Bounds on the magnetization curve of the spin-1 Heisenberg antiferromagnet on the J₁–J₂ kagome lattice, J = (1, 1/4)

Spins 1 sit on the infinite J₁–J₂ kagome lattice. Its 2D cell has three sites (A1 to A3), and A2(1,−1) is A2 shifted by (1,−1) cells. Each cell's twelve bonds form two symmetry classes:
class 1, J₁ = 1: A1–A2, A1–A2(1,−1), A1–A3, A1–A3(0,−1), A2–A3, A2–A3(−1,0) (first neighbours, making a connected net)
class 2, J₂ = 1/4: A1–A2(1,0), A1–A2(0,−1), A1–A3(−1,0), A1–A3(1,−1), A2–A3(0,−1), A2–A3(−1,1) (second neighbours, making separate nets)
H = Σ J Sᵢ·Sⱼ − h Σ Sᶻᵢ counts each bond once, with ħ = 1. Bound the ground-state energy per site e at every h ≥ 0, and the field h* at which all spins become polarized.

Decimal bounds and ranges are rounded outwards (lower ends down, upper ends up). Gaps come from the rounded bounds.

Let c₁, c₂ be the mean of ⟨S·S⟩ over each class, and m that of ⟨Sᶻ⟩. Then e = 2c₁ + (1/2)c₂ − hm. A piece with total spin T has Tᶻ ≤ T, so any rising line under its levels, plotted against T, is an operator inequality in Tᶻ. Averaged over the piece's symmetry copies, it holds for these means in any state. S₁, S₂, … are a piece's spins as listed, and a sum of spins shares its letter with its quantum number.

The bond A1–A2 has levels −2, −1, 1 at T = 0, 1, 2, so c₁ ≥ max[−2, 2m − 2, 4m − 3].
The bond A1–A2(1,0) likewise gives c₂ ≥ max[−2, 2m − 2, 4m − 3].
(a) On the triangle {A1, A2, A3}, T = S₁+S₂+S₃ gives S₁·S₂ + S₁·S₃ + S₂·S₃ = (1/2)T(T+1) − 3. Its lowest level for each T is −3, −2, 0, 3 at T = 0, 1, 2, 3, and Tᶻ averages to 3m. So
  3c₁ ≥ max[−3, 3m − 3, 6m − 4, 9m − 6].
(b) The triangle {A1, A2(1,0), A3(1,−1)} has the levels of (a), and Tᶻ averages to 3m. So
  3c₂ ≥ max[−3, 3m − 3, 6m − 4, 9m − 6].
(c) On the square pyramid {A1, A2, A2(1,−1), A3, A3(0,−1)}, K = S₂+S₃, L = S₄+S₅, M = K+L and T = S₁+M give 2S₁·M + K·L = T(T+1) − (1/2)M(M+1) − (1/2)L(L+1) − (1/2)K(K+1) − 2. Its lowest level for each T is −9, −9, −8, −6, 2, 12 at T = 0, 1, 2, 3, 4, 5, and Tᶻ averages to 5m. So
  10c₁ + 2c₂ ≥ max[−9, 5m − 10, 10m − 12, 40m − 30, 50m − 38].

Minimizing e under these, with c₁ ≤ 1, c₂ ≤ 1 and |m| ≤ 1, gives a broken line:
h | optimal c₁, c₂ | optimal m | e ≥
0 to 1/10 | −7/10, −1 | 0 | −19/10
1/10 to 11/10 | −37/50, −4/5 | 1/5 | −47/25 − (1/5)h
11/10 to 5/2 | −5/7, −5/7 | 2/7 | −25/14 − (2/7)h
5/2 to 5 | −2/3, −2/3 | 1/3 | −5/3 − (1/3)h
5 to 15/2 | 0, 0 | 2/3 | −(2/3)h
above 15/2 | 1, 1 | 1 | 5/2 − h
As e is concave in h, and its slope is at least −1, only the corners need proof, each by a positive combination of the inequalities. For example:
  h = 0: e = (1/10)c₂ + (2/5)(5c₁ + c₂) ≥ −1/10 − 9/5 = −19/10
  h = 5/2: e = 2(c₁ − m) + (1/2)(c₂ − m) ≥ −2 − 1/2 = −5/2
  h = 15/2: e = 2(c₁ − 3m) + (1/2)(c₂ − 3m) ≥ −4 − 1 = −5

Trial states give upper bounds. In the cone state the spins have azimuth 0° at A1, 120° at A2, 240° at A3 in every cell, and one polar angle θ. So e ≤ −(5/4) sin²θ + (5/2) cos²θ − h cos θ, which is least at cos θ = (2/15)h, up to 1.
State 1 has all spins up: c₁ = 1, c₂ = 1 and m = 1, so e ≤ 5/2 − h.

The pieces are added one at a time below. Gaps are relative to 1.250, the size of the trial energy at h = 0. The last column is what the inequalities allow once e is at most the trial energy, before that is rounded.
h | e ≥ from bonds | with (a) | with (b) | with (c) | e ≤ | gap | m over its saturated value
0 | −5.000 | −3.000 | −2.500 | −1.900 | −1.250 (cone) | 52% | ≤ 0.42
2 | −5.000 | −3.000 | −2.500 | −2.358 | −1.516 (cone) | 67% | ≤ 0.61
4 | −5.000 | −3.334 | −3.000 | −3.000 | −2.316 (cone) | 55% | 0.10 to 0.77
6 | −5.500 | −4.167 | −4.000 | −4.000 | −3.650 (cone) | 28% | 0.32 to 0.90

Above h = 15/2 the lower bound equals the polarized state's energy, so h* ≤ 15/2 = 7.5. The cone is lower than that state up to h = 15/2. So h* = 15/2 exactly.